Building the Kantorovich potential of three electrons on 10 sites of a Lieb lattice

A finite lattice model has three electrons, at most one per site. The sites are A (3,0), B (0,1), C (1,1), D (2,1), E (3,1), F (4,1), G (5,1), H (5,2), J (5,3), K (5,4):

        A
  B C D E F G
            H
            J
            K

The Coulomb pair energy 120/r is rounded to w = 120, 85, 60, 54, 42, 40, 38, 33, 30, 29, 28, 27, 24, 24, 22, 21 at squared distances r² = 1, 2, 4, 5, 8, 9, 10, 13, 16, 17, 18, 20, 25, 26, 29, 34. The mean occupations are ρ = A 0.4, B 0.3, C 0.2, D 0.3, E 0.4, F 0.3, G 0.1, H 0.5, J 0.1, K 0.4. A plan is a mixture of configurations (lists of occupied sites) with these means, and V is the least mean repulsion of any plan. No quantum state with these occupations has less.

The pair energies are
   B   C   D   E   F   G   H   J   K
A 38  54  85 120  85  54  42  33  27
B    120  60  40  30  24  24  22  21
C        120  60  40  30  29  27  24
D            120  60  40  38  33  28
E                120  60  54  42  33
F                    120  85  54  38
G                        120  60  40
H                            120  60
J                                120

Given any potential u on the sites, call a configuration's repulsion minus its sum of u its net energy. If c is the lowest of the 120 net energies, averaging gives V ≥ c + Σ u_i ρ_i. Start from the Hartree potential Σ_{j≠i} w_ij ρ_j, rounded: u = A 162, B 107, C 159, D 180, E 194, F 192, G 189, H 136, J 182, K 101. The lowest is DGJ, with c = 133 − 180 − 189 − 182 = −418, so V ≥ −418 + 463.4 = 45.4.

If every lowest configuration has at most k electrons in a set S, but ρ(S) > k, raising u on S by δ gains δ(ρ(S) − k), until a fuller configuration ties. Each step scans many sets for an S with a large gain. It lists the configurations that are lowest, then one that ties with them soonest and its present net energy.
1. S = ABDEHK has ρ = 2.3 but gets 1 from DGJ. BEJ has 2 there, at 104 − 107 − 194 − 182 = −379, so δ = 39. Now u = (201, 146, 159, 219, 233, 192, 189, 175, 182, 140), c = −457, V ≥ 96.1.
2. S = AEFHK has ρ = 2 but gets at most 1 from BEJ, DGJ. BEH has 2 there, at 118 − 146 − 233 − 175 = −436, so δ = 21. Now u = (222, 146, 159, 219, 254, 213, 189, 196, 182, 161), c = −478, V ≥ 117.1.
3. S = ABCFK has ρ = 1.6 but gets 1 from BEH, BEJ. BEK has 2 there, at 94 − 146 − 254 − 161 = −467, so δ = 11. Now u = (233, 157, 170, 219, 254, 224, 189, 196, 182, 172), c = −489, V ≥ 123.7.
4. S = ACFGHJ has ρ = 1.6 but gets at most 1 from BEH, BEJ, BEK, DFK. ADH has 2 there, at 165 − 233 − 219 − 196 = −483, so δ = 6. Now u = (239, 157, 176, 219, 254, 230, 195, 202, 188, 172), c = −495, V ≥ 127.3.
5. S = ACEGK has ρ = 1.5 but gets 1 from ADH, ADJ, BEH, BEJ, DFK. ACH has 2 there, at 125 − 239 − 176 − 202 = −492, so δ = 3. Now u = (242, 157, 179, 219, 257, 230, 198, 202, 188, 175), c = −498, V ≥ 128.8.
6. S = AEK has ρ = 1.2 but gets 1 from ACH, ADH, ADJ, BEH, BEJ, DFK. AFK has 2 there, at 150 − 242 − 230 − 175 = −497, so δ = 1. Now u = (243, 157, 179, 219, 258, 230, 198, 202, 188, 176), c = −499, V ≥ 129.

The lowest configurations can now be mixed into ρ, and such a plan attains the bound:
probability | configuration | repulsion | sum of u
0.3 | BEH | 40 + 24 + 54 = 118 | 617
0.2 | ACH | 54 + 42 + 29 = 125 | 624
0.2 | DFK | 60 + 28 + 38 = 126 | 625
0.1 | ADJ | 85 + 33 + 33 = 151 | 650
0.1 | AFK | 85 + 27 + 38 = 150 | 649
0.1 | EGK | 60 + 33 + 40 = 133 | 632
Hence V = 0.3·118 + 0.2·125 + 0.2·126 + 0.1·151 + 0.1·150 + 0.1·133 = 129, which is 102.78 below the mean field, Σ_{i<j} w_ij ρ_i ρ_j = 231.78. Relative to that 102.78, the gap was 81% initially, 32% after step 1, 5.2% after step 3 and 0.19% after step 5.

Since c doesn't depend on ρ, the same u is a tangent bound for every other density:
charge moved | tangent bound | exact | an optimal plan
0.1 from A to E | 129 + 0.1·15 = 130.5 | 130.8 | 0.3 BEH + 0.2 DFK + 0.1 ACH + 0.1 ADJ + 0.1 AFK + 0.1 CEH + 0.1 EGK
0.2 from A to J | 129 − 0.2·55 = 118 | 124.3 | 0.2 AHK + 0.2 BEH + 0.1 BEJ + 0.1 CEH + 0.1 CFJ + 0.1 DFJ + 0.1 DFK + 0.1 DGK
0.2 from D to B | 129 − 0.2·62 = 116.6 | 118.4 | 0.2 ABH + 0.2 BEH + 0.1 ACH + 0.1 AFK + 0.1 BEJ + 0.1 CFK + 0.1 DFK + 0.1 EGK
0.3 from B to G | 129 + 0.3·41 = 141.3 | 148.5 | 0.4 EGK + 0.2 ACH + 0.2 DFH + 0.1 ADH + 0.1 AFJ